Moment hierarchy for the spin-1/2 Heisenberg model on the body-centred cubic lattice

Spins 1/2 sit on the infinite body-centred cubic lattice. Its 3D cell has one site (A), and A(1,0,0) is A shifted by (1,0,0) cells. Each cell's four bonds are equivalent, with J = 1: A–A(1,0,0), A–A(0,1,0), A–A(0,0,1), A–A(1,1,1).
H = Σ J Sᵢ·Sⱼ counts each bond once, with ħ = 1. Bound the ground-state energy per site, e.

Bounds and proved ranges are rounded outwards (lower ends down, upper ends up), and a tiny safety margin can shift even round values. Gaps and percentages come from the printed numbers.

Let c be the mean of ⟨S·S⟩ over the bonds. Then e = 4c. Squares give a first bound. Their four-spin terms cancel by S×S = iS, and an unbonded pair is given its extreme S·S.
Let S be A's spin, and L the sum over A(1,0,0), A(−1,0,0), A(0,1,0), A(0,−1,0), A(0,0,1), A(0,0,−1), A(1,1,1), A(−1,−1,−1). For U = −5S − 0.5 L + iS×L and V = 2.5 + S·L,
  0 ≤ U†·U + V² = 25 + 18S·L + L².
On average S·L = 8c and L² ≤ 20, so 144c ≥ −45.
Multiplying by 1/36 gives e ≥ −1.2500.

Any state bounds e from above. These repeat a unit along the given cell vectors, perhaps with commuting or disjoint gates on top, so that interval arithmetic can evaluate them on the infinite lattice.
optimized unit | repeated by | e ≤
two unentangled spins | (1,1,0) (1,0,1) (0,1,1) | −1 + 10⁻⁶
two spins with 8 commuting gates exp(−iθSᶻSᶻ), one a bond, in local axes | (1,1,0) (1,0,1) (0,1,1) | −1.1324
one 16-site cluster | (2,2,0) (2,0,2) (0,2,2) | −1.0699
one 16-site cluster joined by four 4-site gates | (2,2,0) (2,0,2) (0,2,2) | −1.1042

The matrix ⟨P†Q⟩ over any list of operators is positive semidefinite in every state. A ground state averaged over symmetries keeps its energy, so entries can be equated under translations and 48 point operations, and many vanish or coincide by spin symmetries and time reversal. Optimizing over the remaining entries, or moments, is a semidefinite program, whose dual certificate is verified in interval arithmetic. The list is centred on A, with 1 included, and reach is the sum of an operator's sites' distances from the centre, in bonds. For example, with A, A(1,0,0), A(−1,0,0) as sites 0 to 2, the matrix's real part, summed over components, includes
P \ Q | S₀ | S₁ | S₂ | iS₀×S₁ | iS₀×S₂
S₀ | 3/4 | c | c | −c | −c
S₁ | c | 3/4 | ⟨S₁·S₂⟩ | c | 0
S₂ | c | ⟨S₁·S₂⟩ | 3/4 | 0 | c
iS₀×S₁ | −c | c | 0 | 3/8 − (1/2)c | (1/2)⟨S₁·S₂⟩
iS₀×S₂ | −c | 0 | c | (1/2)⟨S₁·S₂⟩ | 3/8 − (1/2)c

rung | operators added (how many) | moments | e ≥ | relative gap to −1.1324 | seconds
1 | Sᵢ to reach 1 (9) | 4 | −3.0001 | 165% | <0.1
2 | Sᵢ to reach 2 (35) | 13 | −3.0001 | 165% | <0.1
3 | Sᵢ·Sⱼ on bonds to reach 3 (64) | 41 | −1.8616 | 64% | <0.1
4 | Sᵢ×Sⱼ on bonds to reach 3 (64) | 95 | −1.2421 | 9.7% | 0.2
5 | rank-2 SᵢSⱼ on bonds to reach 5 (216) | 311 | −1.2421 | 9.7% | 1
6 | products of spins two steps apart to reach 2 (162) | 748 | −1.1871 | 4.8% | 2
7 | three-spin products to reach 2 (112) | 748 | −1.1860 | 4.7% | 4
8 | Sᵢ to reach 3 (91); Sᵢ·Sⱼ on bonds to reach 5 (216); Sᵢ×Sⱼ on bonds to reach 5 (216) | 816 | −1.1751 | 3.8% | 12
Rank 2 is the symmetric traceless part of the tensor product, and pairs two steps apart get all three products. Three-spin products live on connected triples, as Sᵢ(Sⱼ·Sₖ) and Sᵢ·(Sⱼ×Sₖ). The levels of an eight-arm star require 8c ≥ −2.5, but rungs 1, 2 and 3 have −6.000, −6.000 and −3.723. Rung 4 has −2.484.

Starting from rung 7's −1.1860, each group of operators is either dropped or extended by one shell, and the extensions' gains were used to choose rung 8:
operators | e ≥ if dropped | next reach (how many) | moments | e ≥ if extended
Sᵢ | −1.2041 | 3 (91) | 816 | −1.1793
Sᵢ·Sⱼ on bonds | −1.1864 | 5 (216) | 748 | −1.1859
Sᵢ×Sⱼ on bonds | −1.2041 | 5 (216) | 748 | −1.1809
rank-2 SᵢSⱼ on bonds | −1.1860 | not run | – | –
products of spins two steps apart | −1.2153 | not run | – | –
three-spin products | −1.1871 | 3 (336) | 748 | −1.1831
Dropping products of spins two steps apart costs most, 0.0293 or 55% of that rung's gap. Of the extensions that were run, that of Sᵢ gains most, 0.0067 or 13% of that rung's gap. Adding Sᵢ·Sⱼ on bonds gained 1.1385 at first, but only 0.0004 of that is lost by dropping them now.

Rung 8 raises the −1.2500 worked out above to −1.1751, with a separate certificate that isn't printed. So −1.1751 ≤ e ≤ −1.1324, which is 0.1324 to 0.1751 below the unentangled state's −1. Quantum Monte Carlo on 1000 sites at temperature 1/40 gives an uncertified −1.1516 ± 0.0002, 55% of the way from the lower bound to the upper. Minimizing and maximizing a mean under rung 7 and e ≤ −1.1324 bounds it too.
symmetry-averaged mean | rung 8, uncertified | proved range
S·S on A–A(1,1,0) (2 steps) | 0.231 | ≥ 0.185
S·S on A–A(1,−1,0) (2 steps) | 0.221 | ≥ 0.166
S·S on A–A(2,1,0) (3 steps) | −0.221 | −0.278 to −0.135
S·S on A–A(2,−1,0) (3 steps) | −0.217 | −0.291 to −0.106
S·S on A–A(2,2,0) (4 steps) | 0.222 | ≥ −0.017

At other values of the spin S, rung 7 and a state with commuting gates, its repeating unit and angles chosen afresh for each row, give these bounds, beside the rung's uncertified means, all divided by S²:
S | e/S² ≥ | e/S² ≤ | relative gap | c | S·S on A–A(1,1,0)
1 | −4.3561 | −4.2576 | 2.3% | −1.09 | 0.97
3/2 | −4.2332 | −4.1700 | 1.5% | −1.06 | 0.98
2 | −4.1733 | −4.1269 | 1.1% | −1.04 | 0.98
5/2 | −4.1378 | −4.1012 | 0.89% | −1.03 | 0.99
3 | −4.1144 | −4.0841 | 0.74% | −1.03 | 0.99